A band-filling lower bound for the Hubbard model on the honeycomb lattice with second-neighbour bonds at n = 5/8

Spin-½ electrons move on an infinite two-dimensional lattice with sites A and B in each cell. Each cell's bonds, with the far end's cell offset in brackets, are of two types:
  α (first neighbours): A–B, B–A(1,0), B–A(0,1), with t = 1
  β (second neighbours): A–A(1,0), B–B(1,0), A–A(0,1), B–B(0,1), A–A(1,−1), B–B(1,−1), with t = −0.3
Each site has nine bonds.

  H = −Σ_bonds t T_ij + Σ_sites U d_i,

with T_ij = Σ_σ (c†_iσ c_jσ + h.c.), n_i = n_i↑ + n_i↓ and d_i = n_i↑ n_i↓. Here U = 8. There are n = 5/8 electrons per site, or 5/4 per cell, and e is the ground-state energy per site. How well does Pauli's principle for the Hubbard operators bound e?

Bounds are rounded outwards (lower ones down, upper ones up). Gaps and percentages come from the printed numbers.

All sites are equivalent, so a ground state averaged over lattice symmetries and spin rotations has ⟨n_iσ⟩ = 5/16. Split c_σ into ξ_σ = c_σ(1 − n_−σ) and η_σ = c_σ n_−σ. Their mean anticommutators are 11/16 and 5/16, with no cross term. On a site Σ_σ η†η = 2d and ξ†η = 0, so for any μ and λ, H − μN is a quadratic form in (ξ, η). Each level ε of the hopping matrix gives it the block [[ε − μ, ε − λ], [ε − λ, ε − μ + 4]]. Since 0 ≤ A†A ≤ {A, A†} for any sum A of these operators, the matching block of occupations lies between 0 and diag(11/16, 5/16). Its least energy f is the sum of the negative eigenvalues of that diagonal matrix times the form's block. They solve E² − τE + D = 0, with τ the product's trace and D its determinant. With both spins,
  e ≥ 0.625μ + 2 avg f(ε),
where avg is the mean over the levels.

At wave vector k the levels solve ε² − (1.2 cos k₁ + 1.2 cos k₂ + 1.2 cos(k₁ − k₂))ε − 2.46 − 1.64 cos k₁ − 1.64 cos k₂ + 0.18 cos 2k₁ + 0.36 cos(k₁ + k₂) − 1.64 cos(k₁ − k₂) + 0.18 cos 2k₂ + 0.36 cos(2k₁ − k₂) + 0.36 cos(k₁ − 2k₂) + 0.18 cos(2k₁ − 2k₂) = 0. Let w sum the products of t over the walks of j steps from A to each site. By j:
    1: 1 on B(−1,0), B(0,−1), B; −0.3 on A(−1,0), A(−1,1), A(0,−1), A(0,1), A(1,−1), A(1,0). Σw² = 3.54.
    2: 3.54 on A; −1.2 on 6 sites; 1.18 on 6 sites; −0.6 on 6 sites; 0.18 on 6 sites; 0.09 on 6 sites. Σw² = 31.929.
    3: 7.7 on 3 sites; −5.724 on A; −4.905 on 6 sites; 3.62 on 3 sites; 2.35 on 6 sites; −1.962 on 6 sites; −1.062 on 6 sites; 0.81 on 6 sites; 0.54 on 3 sites; 0.27 on 6 sites; −0.081 on 12 sites; −0.027 on 6 sites. Σw² = 462.63216.
    4: 31.929 on A; −23.736 on 3 sites; 19.826 on 6 sites; −18.288 on 3 sites; −12.516 on 6 sites; 8.8688 on 6 sites; 6.1354 on 6 sites; −5.22 on 6 sites; −3.696 on 3 sites; −2.28 on 6 sites; 1.7496 on 12 sites; −0.648 on 3 sites; 0.6372 on 6 sites; −0.432 on 6 sites; −0.324 on 6 sites; −0.108 on 6 sites; 0.0486 on 6 sites; 0.0324 on 12 sites; 0.0081 on 6 sites. Σw² ≈ 7987.1.
The moment M_j = avg ε^j is (−1)^j w at the start, and M_2j = Σw². These and longer walks give M_1 = 0, M_2 = 3.54, M_3 = 5.724, M_4 = 31.929, M_5 = 106.8948, M_6 = 462.63216, M_7 ≈ 1870.0 and M_8 ≈ 7987.1. Numbers marked ≈ are rounded from exact fractions, which the later steps use.

A site's |t| add up to 4.8, so x = ε/4.8 lies in [−1, 1], and any polynomial p(x) ≤ f there gives a bound. It suffices that p ≤ 0, p ≤ τ and p² − τp + D ≥ 0, which exact root isolation confirms. The mean of x^j is M_j/4.8^j, shown rounded where it is long.
  μ = −0.2, λ = −1.5: τ = ε + 1.45, D = (77/256)ε − 1551/5120, p = −2.524x² + 1.487x − 0.22, and −0.125 + 2(−0.22 − 2.524 × 59/384) gives e ≥ −1.3407.
  μ = −0.9, λ = −1.7: τ = ε + 2.15, D = 0.515625ε + 209/640, p = −2.097x⁴ + 3.622x³ − 1.904x² + 0.293x − 0.014, and −0.5625 + 2(−0.014 − 1.904 × 59/384 + 3.622 × 53/1024 − 2.097 × 0.060148) gives e ≥ −1.0530.
  μ = −1.2, λ = −1.6: τ = ε + 2.45, D = 0.6875ε + 0.790625, p = −4.318x⁶ + 10.479x⁵ − 8.823x⁴ + 2.868x³ − 0.202x² − 0.035x − 0.002, and −0.75 + 2(−0.002 − 0.202 × 59/384 + 2.868 × 53/1024 − 8.823 × 0.060148 + 10.479 × 0.041952 − 4.318 × 0.037826) gives e ≥ −1.0280.
For the last, with each entry rounded from its exact value:
ε | τ | D | roots | f | p
−4.8 | −2.350 | −2.509 | −3.147, 0.797 | −3.147 | −26.657
−3.6 | −1.150 | −1.684 | −1.995, 0.845 | −1.995 | −7.346
−2.4 | 0.050 | −0.859 | −0.902, 0.952 | −0.902 | −1.340
−1.2 | 1.250 | −0.034 | −0.027, 1.277 | −0.027 | −0.096
0 | 2.450 | 0.791 | 0.382, 2.068 | 0 | −0.002
1.2 | 3.650 | 1.616 | 0.515, 3.135 | 0 | −0.004
2.4 | 4.850 | 2.441 | 0.570, 4.280 | 0 | −0.003
3.6 | 6.050 | 3.266 | 0.599, 5.451 | 0 | −0.005
4.8 | 7.250 | 4.091 | 0.617, 6.633 | 0 | −0.033

Upper bounds come from trial states. Uncorrelated sites, filled at random so as to minimize just the on-site terms, have energy 0. A Hartree–Fock state (local spins up to 0.31, a net spin of 0.31 per site) gives e ≤ −0.7887. Separate strips holding 13/18 of the bonds, in matrix-product states of bond dimension 50, give e ≤ −0.7323. A gap is the distance from a lower bound to −0.7887, relative to the energy 0.7887 gained over the uncorrelated sites.

Higher degrees use longer walks:
highest degree allowed | μ | λ | lower bound | gap | seconds
2 | −0.2 | −1.5 | −1.3407 | 70% | 0.3
4 | −0.9 | −1.7 | −1.0530 | 34% | 0.3
6 | −1.2 | −1.6 | −1.0280 | 30% | 0.2
8 | −1.35 | −1.63 | −1.0206 | 29% | 0.3
12 | −1.31 | −1.63 | −1.0191 | 29% | 0.6
16 | −1.29 | −1.63 | −1.0170 | 29% | 0.5
24 | −1.32 | −1.61 | −1.0114 | 28% | 0.7

Bounding the two parts of H separately gives −1.0540 for the free band (at degree 24) and 0 for the on-site term, a gap of 34%. The table's last row closes 16% of that. With λ = μ, so that no multiple of ξ†η = 0 is added to H − μ Σ c†c, degree 24 gives −1.0208 in place of −1.0114.

Anderson's bound instead spreads one cell of H − μN over equivalent terms of an operator h on the sites A01 B01 A02 B10 A11 B11, numbered from 1, and takes its lowest level over all particle numbers. Sites are named by position, so B10 is site B of cell (1,0). The best weights, at μ = −0.43, round to
  h = −2.11(T_12 + T_23 + T_45 + T_56)/4 − 0.89 T_25 + 0.27(T_13 + T_46)/2 + 1.53(T_15 + T_24 + T_26 + T_35)/4 + 5.14(d_1 + d_3 + d_4 + d_6)/4 + 10.86(d_2 + d_5)/2 + 0.11(n_1 + n_3 + n_4 + n_6)/4 + 0.75(n_2 + n_5)/2.
With 0, 1, 2, … electrons the lowest levels are about 0.00, −0.69, −1.28, −1.478, −1.477, −1.438, −0.86, 0.23, 1.35, 2.87, 4.96, 10.73, 17.72. The proved minimum gives e ≥ [−1.4781 − 0.43 × 1.25]/2 = −1.0078. A separate certificate, not shown, has less rounded coefficients, and its own minimum over all particle numbers gives −1.0063.
Below, U varies, and new upper bounds are from mean-field states.
U | separate parts | degree 24 | cluster | upper bound
2 | −1.0540 | −1.0140 | −1.0429 | −0.8818
4 | −1.0540 | −1.0123 | −1.0263 | −0.8054
8 | −1.0540 | −1.0114 | −1.0063 | −0.7887
16 | −1.0540 | −1.0109 | −0.9870 | −0.7887
32 | −1.0540 | −1.0107 | −0.9720 | −0.7887
The cluster beats the degree-24 bound at U = 8, 16 and 32.

Result: −1.0063 ≤ e ≤ −0.7887, a gap of 28%. The lower bound comes from the separate certificate for the cluster.